Rydberg blockade on a 19-site patch of the Lieb lattice, at detuning Δ = 3

19 atoms sit on a square grid of spacing 1 (dots are empty):
  .  .  .  1  .  .
  .  2  .  3  .  .
  4  5  6  7  8  9
  .  .  . 10  .  .
 11 12 13 14 15 16
  . 17  . 18  .  .
  .  .  . 19  .  .
A radius of 1.6 blockades 30 pairs. No such pair may be doubly excited. In units of half the Rabi frequency, H = −Σ σˣᵢ − Δk on the allowed configurations, where k counts excited atoms and Δ = 3. Bound the lowest energy E₀.

Bounds, including those on Hψ/ψ, ⟨k⟩ and the cliques' levels, are rounded outwards (lower ones down, upper ones up). Widths come from the printed bounds.

Keeping the blockade only inside the cliques {1,3}, {2,4,5}, {6,7,10}, {8,9}, {11,12,17}, {13,14,18}, {15,16}, {19} enlarges the space, which can only lower the energy. Each clique is then a superatom whose drive grows as √size, with lowest level −(3 + √(9 + 4×3))/2 > −3.792, −(3 + √(9 + 4×2))/2 > −3.562 and −(3 + √(9 + 4×1))/2 > −3.303, so E₀ ≥ −4×3.792 − 3×3.562 − 3.303 = −29.157.

Off-diagonal elements are ≤ 0, so E₀ ≥ min Hψ/ψ for any ψ > 0 (Barta). The N(k) configurations with k excitations leave at most F(k) atoms free to be excited. Take ψ = 1.27ᵏ. Then Hψ/ψ (last column) is lowest for an excited set that leaves the most free:
k | N | such a set | its free atoms | F | −k/1.27 − 3k − 1.27F ≥
0 | 1 | {} | {1…19} | 19 | −24.13
1 | 19 | {1} | {2,4…19} | 17 | −25.38
2 | 141 | {1,9} | {2,4,5,6,7,10…19} | 15 | −26.63
3 | 532 | {1,9,16} | {2,4,5,6,7,10…14,17,18,19} | 13 | −27.88
4 | 1108 | {1,9,16,19} | {2,4,5,6,7,10…14,17} | 11 | −29.12
5 | 1291 | {1,4,9,16,19} | {6,7,10…14,17} | 8 | −29.1
6 | 813 | {1,7,9,14,16,19} | {2,4,5,11,12,17} | 6 | −30.35
7 | 246 | {1,2,7,9,14,16,19} | {11,12,17} | 3 | −30.33
8 | 25 | {1,2,7,9,11,13,15,19} | {} | 0 | −30.3
So this ψ gives E₀ ≥ −30.35. From above, ψ = 3ᵏ weights the rows by N×9ᵏ, mostly k = 5 (2.8%), k = 6 (15.6%), k = 7 (42.5%) and k = 8 (38.9%). The unrounded weights give ⟨k⟩ ≥ 7.169, so E₀ ≤ −(3 + 2/3)⟨k⟩ ≤ −26.28.

Now let ψ be any function of k. Barta gives E₀ ≥ −30.15 if every ratio r(k) = ψ(k+1)/ψ(k) has F(k)r(k) ≤ 30.15 − 3k − k/r(k−1). Rounding each down:
  r(0) = 30.15/19 → 1.5868
  r(1) = (30.15 − 3 − 1/1.5868)/17 → 1.5599
  r(2) = (30.15 − 6 − 2/1.5599)/15 → 1.5245
  r(3) = (30.15 − 9 − 3/1.5245)/13 → 1.4755
  r(4) = (30.15 − 12 − 4/1.4755)/11 → 1.4035
  r(5) = (30.15 − 15 − 5/1.4035)/8 → 1.4484
  r(6) = (30.15 − 18 − 6/1.4484)/6 → 1.3345
  r(7) = (30.15 − 21 − 7/1.3345)/3 → 1.3015
and finally 30.15 − 24 − 8/1.3015 ≈ 0.0032 ≥ 0. This is a tridiagonal eigenproblem with squared off-diagonals (k+1)F(k) = 19, 34, 45, 52, 55, 48, 42, 24. Rayleigh's upper bound replaces F(k) by its mean (k+1)N(k+1)/N(k), giving 19, 2²×141/19 ≈ 29.7, 3²×532/141 ≈ 34.0, 4²×1108/532 ≈ 33.3, 5²×1291/1108 ≈ 29.1, 6²×813/1291 ≈ 22.7, 7²×246/813 ≈ 14.8, 8²×25/246 ≈ 6.50.

Or each excited atom brings its own factor:
atoms | neighbours | factor | true occupation ≈
1, 19 | 1: {3} | 2.72 | 0.91
9, 16 | 9: {8} | 1.91 | 0.87
4, 11 | 4: {2,5} | 1.47 | 0.47
2, 5, 12, 17 | 2: {4,5,6} | 1.19 | 0.18
3, 18 | 3: {1,6,7,8} | 0.64 | 0.001
7, 14 | 7: {3,6,8,10} | 1.74 | 0.70
8, 15 | 8: {3,7,9,10} | 1.62 | 0.04
6, 13 | 6: {2,3,5,7,10} | 1.56 | 0.17
10 | 10: {6,7,8,13,14,15} | 0.56 | 0.001
Of the 4176 configurations, none is worse than the first of these three:
  {3,9,10,16,18} excited, {2,4,5,11,12,17} free: −15 − 2/0.64 − 2/1.91 − 1/0.56 − 4×1.19 − 2×1.47 ≥ −28.658
  {1,19} excited, {2,4…17} free: −6 − 2/2.72 − 4×1.19 − 2×1.47 − 2×1.56 − 2×1.74 − 2×1.62 − 2×1.91 − 0.56 ≥ −28.656
  {1,9,19} excited, {2,4,5,6,7,10…17} free: −9 − 2/2.72 − 1/1.91 − 4×1.19 − 2×1.47 − 2×1.56 − 2×1.74 − 0.56 − 1.62 − 1.91 ≥ −28.649
So E₀ ≥ −28.658, against −30.35 with one factor.

Barta's and Rayleigh's bounds, each optimized separately, with parameters counted after symmetry and widths relative to the 3.5715 that driving provably gains below −24:
  ψ(k), from the two tridiagonal eigenvalues (8 parameters): [−30.1491, −26.3373], 107%
  a factor per excited atom (9 parameters, 0.1 s): [−28.6186, −27.4912], 32%
  × a function of k (16 parameters): [−28.4610, −27.4917], 27%
  × a factor per free atom (22 parameters, 0.6 s): [−27.7674, −27.5585], 5.8%
  × pair factors at distance 2 in the blockade graph (38 parameters, 1 s): [−27.7145, −27.5588], 4.4%
  eigenvector (all 4176 configurations): [−27.5716, −27.5715]

Eigenvectors also give E₀ ≥ −25.8169 at Δ = 2.75 and −29.3539 at 3.25. By concavity in Δ, the ground state's ⟨k⟩ lies between 4(27.5715 − 25.8169) = 7.0184 and 4(29.3539 − 27.5715) = 7.1296. So a measurement finds one of the 25 maximum independent sets with probability ≥ ⟨k⟩ − 7 ≥ 0.0184 (numerically 0.38).